Consistent marginals for the spin-1 XXZ chain with a field along x and biquadratic exchange

Each site n ∈ ℤ has a spin Sₙ of length 1 (ħ = 1), and

H = Σₙ [−(SˣₙSˣₙ₊₁ + SʸₙSʸₙ₊₁) − 0.25 SᶻₙSᶻₙ₊₁ − Sˣₙ − 0.5 (Sₙ·Sₙ₊₁)²].

Bound the ground-state energy per site, e, by requiring a cluster's density matrix to look translation invariant.

Gaps and percentages come from the printed, rounded numbers.

On S₁S₂S₃, sharing each term equally among its copies gives

K = −(1/2) (Sˣ₁Sˣ₂ + Sʸ₁Sʸ₂ + Sˣ₂Sˣ₃ + Sʸ₂Sʸ₃) − (1/8) (Sᶻ₁Sᶻ₂ + Sᶻ₂Sᶻ₃) − (1/3) (Sˣ₁ + Sˣ₂ + Sˣ₃) − (1/4) [(S₁·S₂)² + (S₂·S₃)²],

whose translates add up to H. The lowest of the 27 levels of K is −2.55432. So e ≥ −2.5544 (bounds are verified and rounded outwards). Averaged over translations, the true state has the same reduced density matrix (marginal) on S₁S₂ and S₂S₃, and minimizing ⟨K⟩ under that condition raises the bound to −2.5437. To see what matters, each row below requires one more operator to have the same mean on all its copies in the cluster. Each was picked for its gain and simplicity, from up to 13 tried at that step.

operator | copies' means in the previous optimal density matrix | e ≥ | part of the full gain so far
Sˣₙ | 0.976, 0.958, 0.976 | −2.5440 | 97%
(Sᶻₙ)² | 0.485, 0.505, 0.485 | −2.5437 | 100%

The multipliers of these conditions add terms that cancel between translates. Rounded, they give the certificate

K′ = −0.5 (Sˣ₁Sˣ₂ + Sʸ₁Sʸ₂) − 0.5 (Sˣ₂Sˣ₃ + Sʸ₂Sʸ₃) − 0.125 Sᶻ₁Sᶻ₂ − 0.125 Sᶻ₂Sᶻ₃ + 0.2 Sˣ₁ − 1.4 Sˣ₂ + 0.2 Sˣ₃ − 0.25 (S₁·S₂)² − 0.25 (S₂·S₃)².

The multiplier of (Sᶻₙ)² rounds to zero. The lowest of the 27 levels of K′ is −2.5442. So e ≥ −2.5442. The last row's −2.5437 uses the multipliers before rounding, in a separate certificate.

On S₁…S₄, equal shares give −2.5465, and equal marginals on S₁S₂S₃ and S₂S₃S₄ give −2.5361.

operator | copies' means in the previous optimal density matrix | e ≥ | part of the full gain so far
(Sˣₙ)²(Sˣₙ₊₁)² | 0.969, 0.952, 0.969 | −2.5366 | 95%
Sˣₙ | 0.981, 0.977, 0.977, 0.981 | −2.5363 | 98%

Rounded, the multipliers of these conditions give

K″ = −0.35 (Sˣ₁Sˣ₂ + Sʸ₁Sʸ₂) − 0.3 (Sˣ₂Sˣ₃ + Sʸ₂Sʸ₃) − 0.35 (Sˣ₃Sˣ₄ + Sʸ₃Sʸ₄) − 0.1 Sᶻ₁Sᶻ₂ − 0.05 Sᶻ₂Sᶻ₃ − 0.1 Sᶻ₃Sᶻ₄ − 0.15 Sˣ₁ − 0.35 Sˣ₂ − 0.35 Sˣ₃ − 0.15 Sˣ₄ − 0.15 (S₁·S₂)² − 0.2 (S₂·S₃)² − 0.15 (S₃·S₄)² + 0.4 (Sˣ₁)²(Sˣ₂)² − 0.8 (Sˣ₂)²(Sˣ₃)² + 0.4 (Sˣ₃)²(Sˣ₄)².

The lowest of the 81 levels of K″ is −2.53623. So e ≥ −2.5363. The full −2.5361 uses all the conditions, in a separate certificate.

Matrix-product states of bond dimension χ give e ≤ −2.5332 (χ = 2) and −2.5335 (χ = 4 to 32). The best product state found has −2.5000, so the correlation energy is about 0.0335. The table's three lower bounds impose no condition, equal means for the terms of H, and equal marginals. The gap from the third to −2.5335 is given relative to the correlation energy.

cluster | states | no condition | terms of H | marginals | gap | time
S₁S₂ | 9 | −2.594 | −2.594 | −2.594 | 181% | 0.02 s
S₁S₂S₃ | 27 | −2.5544 | −2.544 | −2.5437 | 30% | 0.03 s
S₁…S₄ | 81 | −2.5465 | −2.5361 | −2.5361 | 7.8% | 0.2 s

Hence −2.5361 ≤ e ≤ −2.5335. The lower bound comes from the marginals on S₁…S₄, by a separate certificate that is not printed. On S₁…S₄, operators outside H add nothing to the digits of −2.5361.

uncertified mean | optimum on 3 spins | on 4 | trial state
SˣₙSˣₙ₊₁ + SʸₙSʸₙ₊₁ | 1.092 | 1.075 | 1.069
SᶻₙSᶻₙ₊₁ | −0.101 | −0.088 | −0.085
Sˣₙ | 0.972 | 0.979 | 0.983
(Sₙ·Sₙ₊₁)² | 1.009 | 1.007 | 1.006
(Sᶻₙ)² | 0.503 | 0.502 | 0.502

The optimum has entropy under 0.01 bits on S₁S₂S₃ but 0.18 on S₁S₂, a drop that no translation-invariant state can have. On S₁…S₄ the drop is 0.15 bits.

With coefficient g on O = (Sₙ·Sₙ₊₁)², equal marginals within S₁…S₄ and freshly optimized trial states with χ ≤ 16 give:

g | e ≥ | e ≤ | product state | gap | ⟨O⟩ at the optimum | in the trial state
−0.25 | −2.2848 | −2.2823 | −2.2500 | 7.7% | 1.004 | 1.004
−0.5 | −2.5361 | −2.5335 | −2.5000 | 7.8% | 1.007 | 1.006
−0.75 | −2.7885 | −2.7855 | −2.7500 | 8.5% | 1.014 | 1.012
−1 | −3.0443 | −3.0405 | −3.0000 | 9.4% | 1.040 | 1.033
−1.5 | −3.815 | −3.745 | −3.500 | 29% | 2.432 | 2.170